A one-dimensional mixture of one Bose gas and one Fermi gas with contact repulsion

Spinless particles fill an infinite line, with ħ = 1, total density 1 and pair potentials λc δ(x − x′). We bound the ground-state energy per particle, E, at λ = 0.02, 0.2, 1 and 5.

Species | Density | Mass | c with A | c with B
A (boson) | 0.7 | 1 | 3 | 1
B (fermion) | 0.3 | 1 | 1 | –

Bounds on E and e(γ) are rounded outwards (lower ones down, upper ones up). Gaps come from the printed numbers.

A Lieb–Liniger gas of density n, inverse mass μ and coupling g has the energy density μn³e(γ)/2, with γ = g/(μn). Here e rises from γ at weak coupling to π²/3, and is enclosed from its integral equation, at the unrounded γ. The lowest state of any symmetry is bosonic, so this is a lower bound for any set of species that share μ and g. Split H into such pieces, where the μ's of those that hold a species add to at most its 1/mass, and the g's of those that hold a pair to at most its λc. The pieces' energies add to a lower bound. Like fermions never meet, so their coupling counts as ∞.

λ | Piece | n | μ | g | γ | e(γ) ≥ | Energy
0.02 | AB | 1 | 0.03 | 0.02 | 0.667 | 0.46405 | 0.006961
0.02 | A | 0.7 | 0.97 | 0.04 | 0.0589 | 0.053067 | 0.008828
0.02 | B | 0.3 | 0.97 | ∞ | ∞ | 3.2898 | 0.043080
So E ≥ 0.05886.
0.2 | AB | 1 | 0.22 | 0.2 | 0.909 | 0.5938 | 0.06532
0.2 | A | 0.7 | 0.78 | 0.4 | 0.733 | 0.5007 | 0.06698
0.2 | B | 0.3 | 0.78 | ∞ | ∞ | 3.289 | 0.03463
So E ≥ 0.1669.
1 | AB | 1 | 0.43 | 1 | 2.33 | 1.158 | 0.2490
1 | A | 0.7 | 0.57 | 2 | 5.01 | 1.770 | 0.1730
1 | B | 0.3 | 0.57 | ∞ | ∞ | 3.289 | 0.0253
So E ≥ 0.447.
5 | AB | 1 | 0.82 | 5 | 6.10 | 1.931 | 0.792
5 | A | 0.7 | 0.18 | 10 | 79.4 | 3.130 | 0.097
5 | B | 0.3 | 0.18 | ∞ | ∞ | 3.289 | 0.008
So E ≥ 0.89.

From above, a group of species shares one Lieb–Liniger wavefunction, with μ averaged over its particles and g over its pairs. Groups that overlap are independent, and add the mean field λc n n′ for each two of their species. Separate domains divide the line; n is then the density inside one, and its energy is weighted by its share.

λ | Group | Domain (share) | n | μ | g | γ | e(γ) ≤ | Energy
0.02 | A | 1 (1) | 0.7 | 1 | 0.06 | 0.0857 | 0.075542 | 0.012955
0.02 | B | 1 (1) | 0.3 | 1 | ∞ | ∞ | 3.2899 | 0.044414
Mean field adds 0.004200, so E ≤ 0.06157.
0.2 | A | 1 (1) | 0.7 | 1 | 0.6 | 0.857 | 0.56721 | 0.09728
0.2 | B | 1 (1) | 0.3 | 1 | ∞ | ∞ | 3.2899 | 0.04441
Mean field adds 0.04200, so E ≤ 0.1837.
1 | A | 1 (1) | 0.7 | 1 | 3 | 4.29 | 1.642 | 0.2816
1 | B | 1 (1) | 0.3 | 1 | ∞ | ∞ | 3.290 | 0.0444
Mean field adds 0.2100, so E ≤ 0.536.
5 | A | 1 (0.67) | 70/67 | 1 | 15 | 14.4 | 2.547 | 0.973
5 | B | 2 (0.33) | 10/11 | 1 | ∞ | ∞ | 3.290 | 0.408
So E ≤ 1.39.

Method | λ = 0.02 | λ = 0.2 | λ = 1 | λ = 5
E ≥, pieces of one species (0.02 s per λ) | 0.05736 | 0.1416 | 0.325 | 0.51
E ≥, pieces of up to two species (0.03 s) | 0.05886 | 0.1669 | 0.447 | 0.89
E ≤, all independent | 0.06157 | 0.1837 | 0.536 | 1.57
E ≤, one group | 1.64494 | 1.6450 | 1.645 | 1.65
E ≤, all apart | 0.13415 | 0.3948 | 0.865 | 1.39
E ≤, best grouping | 0.06157 | 0.1837 | 0.536 | 1.39
best gap/upper bound | 4.4% | 9.1% | 17% | 36%